Barta bounds for the 5gδ level of PN²¹⁺ at R = 2

An electron in ℝ³ has H = −½Δ − 15/r_A − 7/r_B in atomic units, with A and B fixed 2 apart. With ξ = (r_A+r_B)/2 and η = (r_B−r_A)/2, 5gδ is ρ²e^(2iφ)f(ξ)g(η), in cylindrical ρ and φ, where f has no node and g has 2 nodes. We enclose its energy E without any integral.

Bounds are rounded outwards (lower ones down, upper ones up). Gaps come from the printed bounds.

For E = −(1/2)p², 2r_Ar_B(H−E) acts on fg as the sum of
X = −(ξ²−1)∂² − 6ξ∂ + p²(ξ²−1) − 44ξ and Y = −(1−η²)∂² + 6η∂ + p²(1−η²) − 16η.
X's lowest eigenvalue α and Y's third β grow with p and cancel at 5gδ, so α + β ≥ 0 at some p proves E ≥ −(1/2)p². Barta's inequality, applied between the nodes, keeps them within the ranges of Xf/f and Yg/g for trial functions with the right numbers of nodes. These ratios have poles unless Xf and Yg vanish at the nodes.

From below, take p = 4.293, t = (ξ−1)/(ξ+1) in [0,1), and f = (ξ+1)^(2.1247) e^(−4.293ξ)h(t). Then Xf/f has the term (8.586×5.1247 − 44)ξ ≥ 0.0006742, and the rest is −24.6168 − 8.7638t − [t(1−t)²h″ + (3 − 14.9226t − 5.2494t²)h′]/h. Put h = exp(∫v dt) with v = 0.5223. That makes the rest
−26.1837 − 1.2425t + 3.2874t² − 0.2728t³,
whose turning and end values are −26.1837 at t = 0, −26.3030 at 0.19 and −24.4116 at 1. Adding the ξ term's 0.0006742, α ≥ −26.303.
Put g = (η−0.0519)(η−0.6953)exp(∫v dη) with v = ℓ + (η−0.0519)(η−0.6953)(−0.4428 − 0.0231η), where ℓ ≈ 1.6480 + 1.2022η has the least degree that makes Yg vanish at 0.0519 and 0.6953. Then Yg/g = 18.4298 − 16η − 18.4298η² − (1−η²)(4.1956 + 4.1500η + 0.8893η² − 1.3794η³ + 0.1103η⁴ + 0.0197η⁵ + 0.0005η⁶) + 6η(1.6320 + 1.5322η − 0.4255η² − 0.0231η³) − (−12.1612 − 10.1251η − 5.5628η² + 1.7367η³ + 0.0924η⁴), the last bracket coming from differentiating the factor (η−0.0519)(η−0.6953). That is
26.3955 − 0.2329η − 0.3677η² + 1.2394η³ + 0.5480η⁴ − 1.3991η⁵ + 0.1098η⁶ + 0.0197η⁷ + 0.0005η⁸,
whose turning and end values are 27.0590 at η = −1, 26.3176 at −0.63, 26.4191 at −0.18, 26.3225 at 0.38, 26.4081 at 0.82 and 26.3132 at 1. So β ≥ 26.313, α + β ≥ 0.01, and E ≥ −(1/2)(4.293)² ≥ −9.215. Here and below, coefficients are shown rounded, but each step and value uses the exact ones.

From above, take p = 4.255, and f = (ξ+1)^(2.17) e^(−4.255ξ)h(t). Then Xf/f has the term (8.51×5.17 − 44)ξ ≤ −0.0033, and the rest is −24.9767 − 9.0489t − [t(1−t)²h″ + (3 − 14.68t − 5.34t²)h′]/h. Put h = exp(∫v dt) with v = 0.452. That makes the rest
−26.3327 − 2.6178t + 2.8223t² − 0.2043t³,
whose turning and end values are −26.3327 at t = 0, −26.9618 at 0.49 and −26.3326 at 1. Adding the ξ term's −0.0033, α ≤ −26.335.
Put g = (η−0.049)(η−0.694)exp(∫v dη) with v = ℓ + (η−0.049)(η−0.694)(−0.462 − 0.117η), where ℓ ≈ 1.6394 + 1.1912η has the least degree that makes Yg vanish at 0.049 and 0.694. Then Yg/g = 18.1050 − 16η − 18.1050η² − (1−η²)(4.1668 + 4.2200η + 0.7736η² − 1.5280η³ − 0.2175η⁴ + 0.0878η⁵ + 0.0137η⁶) + 6η(1.6237 + 1.5305η − 0.3751η² − 0.117η³) − (−12.1378 − 10.0018η − 5.9195η² + 1.6741η³ + 0.468η⁴)
= 26.0760 − 0.4762η + 0.3909η² + 1.8235η³ − 0.1790η⁴ − 1.6158η⁵ − 0.2312η⁶ + 0.0878η⁷ + 0.0137η⁸,
whose turning and end values are 26.2513 at η = −1, 26.1527 at −0.81, 26.2241 at −0.43, 26.0075 at 0.24, 26.2410 at 0.77 and 25.8897 at 1. So β ≤ 26.252, α + β ≤ −0.083, and E ≤ −(1/2)(4.255)² ≤ −9.05.

At p = 4.293, α's floor −26.303 becomes −33.38 without the coefficient 0.5223. At p = 4.293, β's floor 26.313 becomes 24.32 with the node 0.0519 at 0.0019, 21.72 with the node 0.0519 at 0.1019, 15.34 with the node 0.6953 at 0.6453, 20.17 with the node 0.6953 at 0.7453, 22.32 without the coefficient −0.4428 and 26.305 without the coefficient −0.0231. Without (ξ+1)^(2.1247), Xf/f would fall like −18.242ξ and give no bound.

Tuning p, the nodes and the polynomials in the two exponents, of the listed degrees in t and η, gives these bounds on E. It starts from a fit to the finite-difference results below. The slack is how far the floors lie under α and β at the true p.
degrees | lower | upper | gap/(−E) | slack under α, β | time
0, 2 | −11.0 | −8.5 | 27% | 7, 1 | 0.1 s
0, 3 | −10.7 | −8.6 | 23% | 7, 0.06 | 0.1 s
1, 4 | −9.22 | −9.07 | 1.6% | 0.02, 0.05 | 0.2 s
1, 5 | −9.20 | −9.09 | 1.2% | 0.02, 0.006 | 0.2 s
2, 6 | −9.1944 | −9.1909 | 0.038% | 0.005, 0.004 | 0.2 s
3, 8 | −9.19212 | −9.19195 | 0.0018% | 4×10⁻⁵, 7×10⁻⁵ | 0.3 s
4, 10 | −9.1920869 | −9.1920794 | 8.2×10⁻⁵% | 9×10⁻⁶, 7×10⁻⁶ | 0.2 s

Finite differences, uncertified, give E ≈ −9.19208 and α = −β ≈ −26.34, with g vanishing at η ≈ 0.052 and 0.695.